Three polarized electrons on a sphere around a monopole

Three polarized electrons move on a continuous sphere of radius R = 8 bohr, pierced evenly by six flux quanta (all Landau levels, no Zeeman term). In units of R and ħ²/mR², and with kinetic momenta π, H = Σ½πᵢ² + ΣV over three pairs, with V = 8/r along the chord r. E is the lowest level with L = 2.

Bounds are rounded outwards (lower ones down, upper ones up). Gaps come from the printed numbers.

Shells l = 3, 4, 5, 6, … have energies 1.5, 5.5, 10.5, 16.5, … This symmetry first occurs in the configuration (3)³, and has 1, 2, 3, 2, 5, 1, 3, … multiplets at kinetic energies 4.5, 8.5, 12.5, 13.5, 17.5, 19.5, 21.5, … So r ≤ 2 gives E ≥ 4.5 + 3 × 4 = 16.5.

In Legendre polynomials 1/r = ΣPₖ and r = 4/3 − (4/5)P₁ − (4/21)P₂ − (4/45)P₃ − (4/77)P₄ − … By exchange symmetry and angular momentum J, that state and the first of some other symmetries have these numbers of pairs.
pair | J | ⟨1/r⟩ = ⟨P₀⟩ + ⟨P₁⟩ + … | ⟨r⟩ | L = 2 | L = 3 | L = 0 | L = 4
(3)², antisymmetric | 1 | 1 − 11/16 + 5/16 − 1/12 + 1/132 + … = 315/572 | 119/65 | 9/7 | 3/14 | 0 | 11/14
(3)², antisymmetric | 3 | 1 − 3/8 − 5/72 + 1/12 − 1/132 + … = 1615/2574 | 1.6397 | 2/3 | 2 | 3 | 2/3
(3)², antisymmetric | 5 | 1 + 3/16 − 25/144 − 1/12 − 17/1452 + … ≈ 0.91833 | 1.2244 | 22/21 | 11/14 | 0 | 65/42
For L = 2, first order is 4.5 + 8 × (0.7080 + 0.4183 + 0.9621), so E ≤ 21.208. Bazley's V ≥ Π(ΠV⁻¹Π)⁻¹Π, with Π projecting on this configuration, puts 1/⟨r⟩ for ⟨1/r⟩, giving 4.5 + 8 × (0.7023 + 0.4066 + 0.8556) ≈ 20.216, but the untouched levels start at 8.5, so only that much is proved.

Projecting V + c on all products under a kinetic cut leaves the others above cut − 3c. For example 1/(V + 10) ≈ 0.0601 − 0.0174P₁ − 0.00983P₂ − 0.00628P₃ − … Against Rayleigh–Ritz there, relative to the Coulomb shift 15.9:
cut | multiplets | c | lower | upper | gap | time
12.5 | 3 | 0 | 12.500 | 20.565 | 51% | 10 ms
17.5 | 8 | 0 | 17.500 | 20.410 | 18% | 20 ms
23.5 | 20 | 1 | 20.3840 | 20.3893 | 0.033% | 80 ms
34.5 | 43 | 4.7 | 20.3856 | 20.3880 | 0.015% | 0.27 s
50.5 | 95 | 10 | 20.38645 | 20.38723 | 0.0049% | 1.7 s
At the last cut c = 0 would give 20.38610. Altogether 20.38645 ≤ E ≤ 20.38723. In the trial state's main configurations, the projected (and trial) state has weight 0.894 (0.894) in (3)³, 0.089 (0.090) in (3)²(4), 0.014 (0.014) in (3)(4)², 0.001 (0.001) in (3)²(5) and 0.001 (0.001) in (3)(4)(5), and its pairs average P₁ ≈ −0.367 (−0.367), P₂ ≈ −0.019 (−0.019) and P₃ ≈ 0.026 (0.027).

The same method encloses those other symmetries' lowest levels.
symmetry | first in | first order | lowest level | against E
L = 3 | (3)³ | 4.5 + 8 × (0.1180 + 1.2549 + 0.7215) ≈ 21.255 | [20.4485, 20.4497] | 0.06127 to 0.06325 above
L = 0 | (3)³ | 4.5 + 8 × (1.8823) ≈ 19.558 | [19.44944, 19.44980] | 0.93665 to 0.93779 below
L = 4 | (3)³ | 4.5 + 8 × (0.4327 + 0.4183 + 1.4212) ≈ 22.678 | [21.4088, 21.4109] | 1.02157 to 1.02445 above